Foreseeing from small pieces where a 2-RDM bound needs help: 8 electrons in 8 orbitals of acrylic acid with its C1–H7 bond stretched to 1.55 Å

Acrylic acid (C₃H₄O₂, SMILES C=CC(=O)O, with its heavy atoms numbered from the left), with its C1–H7 bond stretched from 1.08 to 1.55 Å. Bond lengths in Å: C1–C2 1.33; C2–C3 1.48; C1–H6 1.08. We keep 8 electrons in 8 localized RHF/6-31G orbitals, and freeze the other 30. Filled in the mean field: 1 = σ(C2–C3), 2 = σ(C1–H6), 3 = σ(C1–H7), 4 = π(C1–C2). Empty: 5 = π*(C1–C2), 6 = σ*(C1–H7), 7 = σ*(C1–H6), 8 = σ*(C2–C3).

H = Σ h_pq E_pq + ½ Σ (pq|rs)(E_pq E_rs − δ_qr E_ps), where E_pq = a_p†a_q + b_p†b_q, and a and b annihilate up and down electrons. Our bounds are for this finite model, defined by these rounded integrals, with h_pq = h_qp, (pq|rs) = (qp|rs) = (rs|pq) and all others zero. Repulsion integrals under 15 were replaced by their mean field. All energies are in millihartree.
h11 = −3234, h22 = −3290, h33 = −2927, h44 = −2962, h55 = −2811, h66 = −2498, h77 = −2368, h88 = −2200, h12 = 38, h13 = −30, h16 = 29, h17 = 5, h18 = −221, h23 = −106, h26 = −57, h27 = −362, h28 = 8, h36 = −442, h37 = −11, h38 = −10, h45 = −145, h67 = 16, h68 = −66, h78 = 72
(11|11) = 720, (11|22) = 220, (11|33) = 237, (11|44) = 390, (11|55) = 380, (11|66) = 235, (11|77) = 223, (11|88) = 653, (22|22) = 699, (22|33) = 371, (22|44) = 354, (22|55) = 415, (22|66) = 379, (22|77) = 648, (22|88) = 231, (33|33) = 553, (33|44) = 322, (33|55) = 366, (33|66) = 544, (33|77) = 367, (33|88) = 239, (44|44) = 442, (44|55) = 457, (44|66) = 323, (44|77) = 348, (44|88) = 394, (55|55) = 503, (55|66) = 371, (55|77) = 406, (55|88) = 390, (66|66) = 576, (66|77) = 376, (66|88) = 239, (77|77) = 652, (77|88) = 233, (88|88) = 644
(14|14) = 25, (15|15) = 20, (18|18) = 153, (23|23) = 18, (24|24) = 17, (25|25) = 31, (26|26) = 21, (27|27) = 158, (35|35) = 21, (36|36) = 163, (37|37) = 18, (45|45) = 135, (48|48) = 15, (56|56) = 17, (57|57) = 20, (58|58) = 18, (67|67) = 19
(11|16) = −29, (11|17) = 27, (11|18) = −18, (11|27) = 34, (11|28) = −19, (11|36) = 34, (11|37) = −17, (11|38) = 16, (11|45) = −111, (11|67) = −18, (22|17) = −16, (22|18) = 33, (22|28) = 30, (22|36) = 115, (22|37) = 32, (22|45) = 113, (33|18) = 20, (33|23) = 26, (33|26) = 28, (33|27) = 79, (33|38) = −22, (33|45) = 89, (44|18) = 66, (44|27) = 68, (44|36) = 81, (44|45) = −19, (44|67) = −20, (55|18) = 78, (55|27) = 92, (55|36) = 106, (55|67) = −17, (66|18) = 22, (66|23) = 19, (66|26) = 24, (66|27) = 87, (66|38) = −20, (66|45) = 89, (77|17) = −16, (77|18) = 32, (77|28) = 26, (77|36) = 115, (77|37) = 26, (77|45) = 106, (88|16) = −24, (88|17) = 23, (88|27) = 36, (88|28) = −18, (88|36) = 38, (88|37) = −16, (88|38) = 16, (88|45) = −110, (88|67) = −19
(14|15) = −21, (14|58) = −17, (15|58) = 17, (18|45) = −36, (23|26) = 18, (23|27) = 18, (24|25) = 22, (24|57) = 16, (25|47) = 15, (25|57) = 22, (26|67) = 15, (27|36) = 43, (27|45) = 37, (34|35) = 16, (35|56) = 17, (36|45) = 40, (37|67) = 16, (48|58) = −15

We want to raise a lower bound on the energy E of the lowest singlet. In a large molecule, trying every condition would be too slow. Can small pieces of it, as in the method of increments, tell us which to add? The variational 2-RDM (two-electron reduced density matrix) lower bound, or bootstrap, is a semidefinite program. Its unknowns are the one- and two-body moments (expectation values), and it minimizes ⟨H⟩ under conditions that the true state meets. The moments that it finds, the minimizer, need not be those of any state. They can be taken real, and averaged over spin rotations and the changes of orbitals' signs that leave H unchanged. We start with the sum rules ⟨N⟩ = 8, ⟨E_pq N⟩ = 8⟨E_pq⟩ and ⟨S²⟩ = 0, and with ⟨O†O⟩ ≥ 0 for every O that removes two electrons (the P condition), adds two (Q) or moves one (G). At each step we try several further conditions, and keep the cheapest that gains at least three quarters as much as the best.

For orbital 1, say, α1 = a1†a1, β1 = b1†b1, α1′ = 1 − α1, n1 = E11, m1 = 2 − n1, S1 is its spin, and z1 and s1 project on zero and single occupation. A configuration lists the number of electrons in each orbital. The upper bound comes from a trial state, here the lowest singlet eigenvector, at −15046.078. Its main configurations, with their weights rounded down, are 22220000 92.1%, 22202000 3.0%, 22020200 2.6%, 20220020 0.67%, 02220002 0.48%, 22111100 0.20%. Numbers are computed in floating point unless they are called proved. Proved bounds are rounded outwards. Unproved energies and gains can be off by 1 in their last digit, as we round them so that they add up. Working uses the printed numbers, an expectation value given without working uses the unrounded moments, and a 0 may be a small number rounded.

We group each empty orbital with the filled one with which it has the largest exchange integral (pq|pq), which gives {1,8}, {2,7}, {3,6} and {4,5}. A piece is a few of these groups, with the other orbitals frozen at their mean-field occupations. P, Q and G are exact for two electrons or two holes, so the error starts with pairs of groups. We compare them with the lowest singlet of each such piece that has two to four empty orbitals.
piece | filled orbitals | largest integral that excites both | gap
{1,2,7,8} | σ(C2–C3) and σ(C1–H6) | none | 0.009
{1,3,6,8} | σ(C2–C3) and σ(C1–H7) | none | 0.004
{1,4,5,8} | σ(C2–C3) and π(C1–C2) | (18|45) = −36 | 0.776
{2,3,6,7} | σ(C1–H6) and σ(C1–H7) | (27|36) = 43 | 0.788
{2,4,5,7} | σ(C1–H6) and π(C1–C2) | (27|45) = 37 | 2.421
{3,4,5,6} | σ(C1–H7) and π(C1–C2) | (36|45) = 40 | 1.130
If these errors simply added, the whole bound's would be 5.128.

Step 1. P, Q and G give −15052.487, which leaves a gap of 6.409. We show a few of the moments, rounded, in units of 10⁻⁴. We mostly pick ones that differ a lot from the trial state's, or that a test below depends on.
moment | meaning | trial state | minimizer
m1m2 | holes in σ(C2–C3) times holes in σ(C1–H6) | 2 | 118
m1n8 | holes in σ(C2–C3) times electrons in σ*(C2–C3) | 224 | 249
m2n7 | holes in σ(C1–H6) times electrons in σ*(C1–H6) | 324 | 427
m2n8 | holes in σ(C1–H6) times electrons in σ*(C2–C3) | 3 | 119
m4n8 | holes in π(C1–C2) times electrons in σ*(C2–C3) | 23 | 114
E32² | a pair from σ(C1–H6) to σ(C1–H7) | 48 | 164
E72² | a pair from σ(C1–H6) to σ*(C1–H6) | −1699 | −1868
Against the trial state, the minimizer changes the terms of H that move no electrons by +8.39. Among the others, it saves most on moving a pair from σ(C1–H6) to σ*(C1–H6) (−2.67), then two electrons from σ(C1–H7) and π(C1–C2) to π*(C1–C2) and σ*(C1–H7) (−1.91), then a pair from π(C1–C2) to π*(C1–C2) (−1.58).
With K = n5 + n6 + n7 + n8 electrons excited, ⟨K(K − 1)⟩/⟨K⟩ would be 1 for double excitations alone. It is 1.11 in the trial state and 1.72 in the minimizer, whose excitations come in larger bunches.

To find the numbered tests, we scan thousands of simple inequalities at the minimizer, and pick a few that it breaks, favouring short ones with a large estimated gain.

(1) X = α1′ + β1′ + β4′ − α8 − β8 takes integer values, so X(X − 1) ≥ 0.
⟨½X(X − 1)⟩ = ⟨α8 + β8 + α1′β1′ + α1′β4′ + β1′β4′ − α1′α8 − β1′α8 − α1′β8 − β1′β8 − β4′α8 − β4′β8 + α8β8⟩ = 68 + 68 + 60 + 14 + 11 − 65 − 59 − 59 − 65 − 30 − 27 + 59 = −25, which is impossible. The trial state gives 2.6.

Erdahl's T1 condition is ⟨O†O + OO†⟩ ≥ 0 for any sum O of products of three annihilators. The three-body terms cancel.
(2) This tests the amplitude for moving a pair from σ(C1–H6) to σ(C1–H7) with the T1 operators u = a2b2a7 and v = a3b3a7, writing (u,v) for ⟨u†v + vu†⟩.
(u,u) = ⟨α2β2α7 + α2′β2′α7′⟩ = ⟨α7 + α2′β2′ − α2′α7 − β2′α7⟩ = 109 + 108 − 108 − 105 = 4
(v,v) = ⟨α3β3α7 + α3′β3′α7′⟩ = ⟨α7 + α3′β3′ − α3′α7 − β3′α7⟩ = 109 + 309 − 30 − 28 = 360
(u,v) = ⟨a3†b3†b2a2⟩ = 82
For O = 6u − v, (O,O) = 36(4) + 360 − 12(82) = −480, which is impossible. The trial state gives 255.

T2 is like T1, but for products of a creator followed by two annihilators. Braces limit O to some orbitals. Doublet or quartet limits O to that spin. We can ask that a few orbitals have a positive reduced density matrix, with only the electron numbers and spins that the other orbitals can complete. Its higher moments are new unknowns, shared with any other condition on those orbitals.
A condition's cost is its number of Lagrange multipliers: one for an equation or inequality, and r(r + 1)/2 for each spin block with r rows, which makes 6304 for P, Q and G. Its gain is the rise in the bound when we add it and solve again. Its gain in its piece is defined in the same way, for the piece made of its own orbitals, with the conditions kept so far that lie there.
condition | cost | gain in its piece | gain
T1 on {1,2,7,8} | 220 | 0.008 | 0.055
T1 on {1,4,5,8} | 220 | 0.731 | 0.563
quartet T2 on {3,4,5,6} | 300 | 0.943 | 0.625
density matrix of {1,3,6,8} | 945 | 0.004 | 0.225
density matrix of {2,3,6,7} | 945 | 0.788 | 1.588
density matrix of {2,4,5,7} | 945 | 2.421 | 2.616
We keep the density matrix of {2,4,5,7}, and the gap falls to 3.793.

Step 2.
moment | meaning | trial state | minimizer
m1m2 | holes in σ(C2–C3) times holes in σ(C1–H6) | 2 | 127
m1n7 | holes in σ(C2–C3) times electrons in σ*(C1–H6) | 3 | 123
m3m4 | holes in σ(C1–H7) times holes in π(C1–C2) | 66 | 192
m3n5 | holes in σ(C1–H7) times electrons in π*(C1–C2) | 76 | 198
E63E54 | electrons from σ(C1–H7) to σ*(C1–H7) and from π(C1–C2) to π*(C1–C2) | −912 | −1102
⟨K(K − 1)⟩/⟨K⟩ is 1.63, against 1.11 in the trial state.

The negative eigenvalues of the whole T1 matrix, over spin orbitals, add up to −1782 in those units, with most weight on products of the orbitals 356 (9%), 148 (8%), 456 (5%) and 345 (4%). Those of T2 add up to −8312, led by 4†36 (3%), 5†18 (2%), 3†45 (2%) and 5†45 (2%).

(3) This tests the amplitude for moving an electron from π(C1–C2) to π*(C1–C2) with the T1 operators u = a3b5a6, v = b3a4a6 and w = a3b3a5.
(u,u) = ⟨α3β5α6 + α3′β5′α6′⟩ = ⟨α3′ − α3′β5 − α3′α6 + β5α6⟩ = 326 − 50 − 318 + 33 = −9, which is already impossible
(v,v) = ⟨β3α4α6 + β3′α4′α6′⟩ = ⟨α6 + β3′α4′ − β3′α6 − α4′α6⟩ = 323 + 48 − 304 − 36 = 31
(w,w) = ⟨α3β3α5 + α3′β3′α5′⟩ = ⟨α5 + α3′β3′ − α3′α5 − β3′α5⟩ = 378 + 309 − 49 − 50 = 588
(u,v) = ⟨−a3†b5†b3a4⟩ = 17
(u,w) = ⟨a6†b5†b3a5⟩ = −20
(v,w) = ⟨−a4†a6†a5a3⟩ = 98
For O = 9u − 5v + w, (O,O) = 81(−9) + 25(31) + 588 − 90(17) + 18(−20) − 10(98) = −2236, which is impossible. The trial state gives 407.

(4) X = β4′ + α6 − α3′ takes integer values, so X(X − 1) ≥ 0.
⟨½X(X − 1)⟩ = ⟨α3′ − α3′β4′ − α3′α6 + β4′α6⟩ = 326 − 48 − 318 + 30 = −10, which is impossible. The trial state gives 4.

T2′ extends T2 by letting each of its two squares add its own single annihilators, on any of the same orbitals, to O.
condition | cost | gain in its piece | gain
T1 on {1,2,7,8} | 220 | 0.008 | 0.051
T1 on {2,3,6,7} | 220 | 0.742 | 0.507
quartet T2 on {1,3,6,8} | 300 | 0.002 | 0.052
quartet T2 on {3,4,5,6} | 300 | 0.943 | 0.483
density matrix of {2,3,6,7} | 945 | 0.788 | 0.929
T1 on {1,2,4,5,7,8} | 2695 | 0.803 | 0.690
T2′ on {1,4,5,8} | 2928 | 0.775 | 0.556
T2′ on {2,4,5,7} | 2928 | 0.000 | 0.000
We keep the density matrix of {2,3,6,7}, and the gap falls to 2.864.

Step 3.
moment | meaning | trial state | minimizer
z1 | σ(C2–C3) empty | 53 | 60
m1n6 | holes in σ(C2–C3) times electrons in σ*(C1–H7) | 8 | 128
n6n8 | electrons in σ*(C1–H7) times electrons in σ*(C2–C3) | 9 | 123
S1·S2 | spin correlation of σ(C2–C3) and σ(C1–H6) | 0 | 10
E63E54 | electrons from σ(C1–H7) to σ*(C1–H7) and from π(C1–C2) to π*(C1–C2) | −912 | −1100
⟨K(K − 1)⟩/⟨K⟩ is 1.53, against 1.11 in the trial state.

(5) The spin of σ(C1–H6) can couple to σ(C2–C3) only while that holds one electron, and S1·S2 is −¾ in a singlet and ¼ in a triplet. So S1·S2 ≤ ¼ s1.
⟨¼ s1 − S1·S2⟩ = ¼(14) − 10 = −6.5, which is impossible. The trial state gives 3.5.

From here on, if no candidate gains much, we also try T2′ on one or two pieces of three groups, which we pick by an estimate on the whole molecule.
condition | cost | gain in its piece | gain
T1 on {1,4,5,8} | 220 | 0.731 | 0.465
quartet T2 on {2,4,5,7} | 300 | 0.000 | 0.000
quartet T2 on {3,4,5,6} | 300 | 0.943 | 0.433
density matrix of {1,3,6,8} | 945 | 0.004 | 0.240
T1 on {1,2,4,5,7,8} | 2695 | 0.803 | 0.650
T2′ on {1,2,7,8} | 2928 | 0.009 | 0.122
T2′ on {2,3,6,7} | 2928 | 0.000 | 0.000
quartet T2 on {1,3,4,5,6,8} | 4095 | 1.671 | 1.070
quartet T2 on {2,3,4,5,6,7} | 4095 | 0.563 | 0.591
We keep quartet T2 on {1,3,4,5,6,8}, and the gap falls to 1.794.

Step 4.
moment | meaning | trial state | minimizer
m1m2 | holes in σ(C2–C3) times holes in σ(C1–H6) | 2 | 87
m2n8 | holes in σ(C1–H6) times electrons in σ*(C2–C3) | 3 | 85
E21 | an electron from σ(C2–C3) to σ(C1–H6) | −8 | −22
E63² | a pair from σ(C1–H7) to σ*(C1–H7) | −3306 | −3343
E63E54 | electrons from σ(C1–H7) to σ*(C1–H7) and from π(C1–C2) to π*(C1–C2) | −912 | −1019
Against the trial state, the minimizer changes the terms of H that move no electrons by +3.85. Among the others, it saves most on moving two electrons from σ(C1–H7) and π(C1–C2) to π*(C1–C2) and σ*(C1–H7) (−0.86), then a pair from σ(C1–H7) to σ*(C1–H7) (−0.61), then two electrons from σ(C1–H6) and σ(C1–H7) to σ*(C1–H7) and σ*(C1–H6) (−0.41).
⟨K(K − 1)⟩/⟨K⟩ is 1.29, against 1.11 in the trial state.

The negative eigenvalues of T1 add up to −606, led by 128 (7%), 178 (7%), 278 (6%) and 127 (5%). Those of T2 add up to −2646, led by 5†45 (2%), 2†18 (2%), 8†18 (2%) and 7†27 (2%).

(6) This tests the amplitude for moving an electron from σ(C2–C3) to σ(C1–H6) with the T2 operators u = b2†a1a8, v = b1†a1a7 and w = b2†a2a8.
(u,u) = ⟨α1β2′α8 + α1′β2α8′⟩ = ⟨α1′ − α1′β2′ − α1′α8 + β2′α8⟩ = 64 − 19 − 62 + 18 = 1
(v,v) = ⟨α1β1′α7 + α1′β1α7′⟩ = ⟨α1′ − α1′β1′ − α1′α7 + β1′α7⟩ = 64 − 56 − 22 + 16 = 2
(w,w) = ⟨α2β2′α8 + α2′β2α8′⟩ = ⟨α2′ − α2′β2′ − α2′α8 + β2′α8⟩ = 101 − 82 − 24 + 18 = 13
(u,v) = ⟨−a8†b1†b2a7⟩ = 6
(u,w) = ⟨−a2†a1 + a2†a1β2′ + a2†a1α8⟩ = −(−11) + (−1) + (−1) = 9
(v,w) = 0
For O = 2u − v − w, (O,O) = 4(1) + 2 + 13 − 4(6) − 4(9) + 2(0) = −41, which is impossible. The trial state gives 24.6.

condition | cost | gain in its piece | gain
T1 on {1,2,7,8} | 220 | 0.008 | 0.067
quartet T2 on {1,3,6,8} | 300 | 0.002 | 0.000
quartet T2 on {3,4,5,6} | 300 | 0.943 | 0.000
T1 on {1,2,3,6,7,8} | 2695 | 0.155 | 0.179
T1 on {1,2,4,5,7,8} | 2695 | 0.803 | 0.162
T1 on {2,3,4,5,6,7} | 2695 | 0.508 | 0.178
T2′ on {1,4,5,8} | 2928 | 0.775 | 0.010
T2′ on {2,3,6,7} | 2928 | 0.000 | 0.000
T2′ on {1,2,3,6,7,8} | 30201 | 0.231 | 0.402
T2′ on {1,3,4,5,6,8} | 30201 | 0.477 | 0.252
T2′ on {2,3,4,5,6,7} | 30201 | 0.977 | 0.480
The last addition has cut the gain of quartet T2 on {3,4,5,6} from 0.433 to 0.000. We keep T2′ on {2,3,4,5,6,7}, and the gap falls to 1.314.

Step 5.
moment | meaning | trial state | minimizer
m1m2 | holes in σ(C2–C3) times holes in σ(C1–H6) | 2 | 78
m1m3 | holes in σ(C2–C3) times holes in σ(C1–H7) | 8 | 86
m2n8 | holes in σ(C1–H6) times electrons in σ*(C2–C3) | 3 | 79
S1·S7 | spin correlation of σ(C2–C3) and σ*(C1–H6) | 0 | −10
E63E54 | electrons from σ(C1–H7) to σ*(C1–H7) and from π(C1–C2) to π*(C1–C2) | −912 | −992

(7) This tests the amplitude for moving an electron from σ(C2–C3) to σ(C1–H6) with the T2 operators u = b1†a1a7, v = b1†a2a7 and w = b2†a1a8.
(u,u) = ⟨α1β1′α7 + α1′β1α7′⟩ = ⟨α1′ − α1′β1′ − α1′α7 + β1′α7⟩ = 64 − 56 − 20 + 14 = 2
(v,v) = ⟨β1′α2α7 + β1α2′α7′⟩ = ⟨α2′ − β1′α2′ + β1′α7 − α2′α7⟩ = 99 − 17 + 14 − 88 = 8
(w,w) = ⟨α1β2′α8 + α1′β2α8′⟩ = ⟨α1′ − α1′β2′ − α1′α8 + β2′α8⟩ = 64 − 17 − 62 + 16 = 1
(u,v) = ⟨−a2†a1 + a2†a1β1′ + a2†a1α7⟩ = −(−11) + (−1) + (−1) = 9
(u,w) = ⟨−a8†b1†b2a7⟩ = 6
(v,w) = 0
For O = 2u − v − w, (O,O) = 4(2) + 8 + 1 − 4(9) − 4(6) + 2(0) = −43, which is impossible. The trial state gives 33.

condition | cost | gain in its piece | gain
T1 on {3,4,5,6} | 220 | 0.943 | 0.000
quartet T2 on {1,4,5,8} | 300 | 0.731 | 0.000
density matrix of {1,3,6,8} | 945 | 0.004 | 0.040
T2′ on {1,2,7,8} | 2928 | 0.009 | 0.154
T2′ on {2,3,6,7} | 2928 | 0.000 | 0.000
quartet T2 on {1,2,4,5,7,8} | 4095 | 0.792 | 0.171
quartet T2 on {2,3,4,5,6,7} | 4095 | 0.000 | 0.000
T2′ on {1,2,3,6,7,8} | 30201 | 0.231 | 0.338
T2′ on {1,3,4,5,6,8} | 30201 | 0.477 | 0.167
We keep T2′ on {1,2,3,6,7,8}, and the gap falls to 0.976.

At three of the five steps, a condition with the largest gain in its piece also gained most in the whole. These five additions cost 66387. Leaving out each addition in turn would lose 0.002, 0.000, 0.511, 0.416 and 0.338. So the density matrix of {2,3,6,7} could now be dropped. For comparison, P, Q and G would leave 1.189 with all of T1 at a cost of 15792, or 0.160 with all of T2′ at a cost of 164856.

For the conditions that we kept, the Lagrange multipliers write H as a constant plus terms with nonnegative expectation values (a sum-of-squares certificate, too long to print). Rounding them and the trial state, checking in exact arithmetic and rounding the result outwards proves −15047.054 ≤ E ≤ −15046.077.
Evaluating the certificate in the trial state shows where the remaining gap is, rounded so as to add up: 0.021 in P, 0.052 in Q, 0.428 in G, 0.006 in the density matrix of {2,4,5,7}, 0.001 in the density matrix of {2,3,6,7}, 0.085 in quartet T2 on {1,3,4,5,6,8}, 0.214 in T2′ on {2,3,4,5,6,7} and 0.169 in T2′ on {1,2,3,6,7,8}.